Is there a gap in a qutrit chain with the moves 001 ↔ 100, 022 ↔ 220 and 102 ↔ 120?

Each site of an infinite chain has the states |0⟩, |1⟩, |2⟩, and H = Σhᵢ, where hᵢ acts on 3 consecutive sites as P₁ + P₂ + P₃ + (1/2)P₄, with orthogonal projectors on
P₁: 2|001⟩ − |100⟩
P₂: |022⟩ + |220⟩
P₃: 3|102⟩ − 2|120⟩
P₄: the span of |002⟩, |221⟩, |222⟩
Bound Δ, the infimum of the positive spectrum over all finite defects and domain walls between zero-energy states.

All bounds are rounded outwards (lower ones down, upper ones up). The percentage width comes from the printed bounds, as does the percentage after “at least”, which is rounded down.

The moves conserve the counts N(1) and N(2). Up to period 3, the repeating patterns on which no term acts are 0, 1, 01, 02, 12, 011 and 112.

Upper bounds. H maps a finite defect in such patterns only to other shapes and positions of it, and any positive level among these is at least Δ (z is the Bloch phase per step, tried at ±1). A search of hundreds of defects for low levels gave these examples:
- …000 22 000… only hops, in steps of 1. On it 2H = 3 + z + z⁻¹. At z = −1 this is 1/2.
- …000 1 000… only hops, in steps of 2. On it 5H = 5 − 2z − 2z⁻¹. At z = 1 this is 1/5.
- …111 022 111…, …111 202 111… and …111 220 111… form a closed class, which stays in place. On it 26H = [[44,−12,13], [−12,8,0], [13,0,13]]. Here the lowest level is at most 0.09200, a root of 52x³ − 130x² + 55x − 4.
- …112112 2 000… reaches more than 1000 shapes. Keeping 3, 10, 40, 200, 1000 of them, always adding the narrowest neighbour (widths up to 3, 6, 9, 15, 23), and minimizing ⟨H²⟩/⟨H⟩, which ignores zero modes, gives Δ ≤ 0.382, 0.0697, 0.06182, 0.06168, 0.06168.

On 4 sites, h₁+h₂ splits the strings on which it acts into connected classes. Those with the lowest nonzero levels are:
0002 (and 8 more with this spectrum): 1/2
0011 1001 1100: [[4,−2,0], [−2,5,−2], [0,−2,1]]/5, eigenvalues 0, 3/5, 7/5
0012 1002: [[8,−4], [−4,7]]/10, characteristic polynomial 10x² − 15x + 4, eigenvalues (15 − √65)/20, (15 + √65)/20
0022 0220 2200: [[2,1,0], [1,2,1], [0,1,1]]/2, characteristic polynomial 8x³ − 20x² + 12x − 1, eigenvalues 0.0990, 0.777, 1.62
0221 2201 (and 2 more with this spectrum): [[2,1], [1,1]]/2, characteristic polynomial 4x² − 6x + 1, eigenvalues (3 − √5)/4, (3 + √5)/4
1022 1202 1220: [[31,−12,13], [−12,8,0], [13,0,13]]/26, characteristic polynomial x(26x² − 52x + 17), eigenvalues 0, (26 − 3√26)/26, (26 + 3√26)/26

On 5 sites, h₁+h₂+h₃ has these lowest classes:
00022 00220 02200 22000: [[2,1,0,0], [1,3,1,0], [0,1,2,1], [0,0,1,1]]/2, characteristic polynomial 16x⁴ − 64x³ + 80x² − 34x + 3, eigenvalues 0.118, 0.653, 1.20, 2.03
00122 10022 10220 12020 12200: [[104,−52,0,0,0], [−52,156,65,0,0], [0,65,220,−60,65], [0,0,−60,40,0], [0,0,65,0,65]]/130, characteristic polynomial 520x⁵ − 2340x⁴ + 3436x³ − 1971x² + 416x − 16, eigenvalues 0.0488, 0.409, 0.544, 1.28, …
02022 02220 22020: [[1,1,0], [1,3,1], [0,1,1]]/2, characteristic polynomial (2x − 1)(4x² − 8x + 1), eigenvalues (2 − √3)/2, 1/2, (2 + √3)/2
02210 22010 (and 2 more with this spectrum): [[2,1], [1,1]]/2, characteristic polynomial 4x² − 6x + 1, eigenvalues (3 − √5)/4, (3 + √5)/4
10221 12021 12201: [[44,−12,13], [−12,8,0], [13,0,13]]/26, characteristic polynomial 52x³ − 130x² + 55x − 4, eigenvalues 0.0920, 0.421, 1.99
10222 12022 12202 12220: [[44,−12,13,0], [−12,21,0,13], [13,0,13,0], [0,13,0,26]]/26, characteristic polynomial (4x² − 6x + 1)(52x² − 130x + 47), eigenvalues (3 − √5)/4, (65 − √1781)/52, (3 + √5)/4, (65 + √1781)/52

Lower bounds. Let εₘ be the least nonzero level of m consecutive terms with open ends. Terms more than 2 apart commute, so their products are ≥ 0, and ‖h‖ ≤ 1. Squaring the block and adding its translates, as Knabe did, then gives Δ ≥ (mεₘ − 2²)/(m − 2), which no length below makes positive. More flexibly, a semidefinite program makes Σᵢⱼhᵢhⱼ/(m − |i − j|) − γΣhᵢ/m + Y⊗1 − 1⊗Y ≥ 0 on the block, where Y acts on the excited states of m − 1 terms, within each class of strings that they connect. Over all translates Y cancels and only distant products are missing, so H² ≥ γH and Δ ≥ γ.
m | largest matrix | εₘ ≥ | in the class of | unknowns in Y | γ | seconds
3 | 5 | 0.0488 | 00122 | 43 | fails (≈ −0.073) | 0.09
4 | 9 | 0.0486 | 001122 | 213 | 0.0535 | 1
5 | 14 | 0.0484 | 1020122 | 944 | 0.0571 | 4
6 | 24 | 0.0484 | 01020122 | 3975 | 0.06112 | 25

What mattered at m = 5. Each version of that inequality is limited by a worst block state (uncertified), whose products at distance 0, 1, … add up to about the best γ, in units of its energy. With Y = 0 it has 3, ≈0, 31, 17, 49% of its energy on successive terms, whereas Y forces equal shares.
version | % of its energy in the leading parts of h | products by distance | γ
Y = 0 | P₂: 49, P₃: 27, P₄: 17, P₁: 7 | 0.915, −0.284, −0.938, ≈0, ≈0 | none
no products beyond distance 2 | P₂: 60, P₄: 22, P₃: 13, P₁: 5 | 0.8896, −0.5733, −0.2672 | 0.0490
full | P₂: 62, P₄: 25, P₃: 12, P₁: 1 | 0.8753, −0.6468, −0.1736, 0.0018, 0.0004 | 0.0571

So 0.06112 ≤ Δ ≤ 0.06168, a width of 0.91% of the upper bound. The level ε₆ ≤ 0.0485, with ≈0, <1, ≈0, 9, 53, 38% of its energy on successive terms (averaged over its degenerate states), lies at least 20% below Δ: the ends put it inside the bulk gap.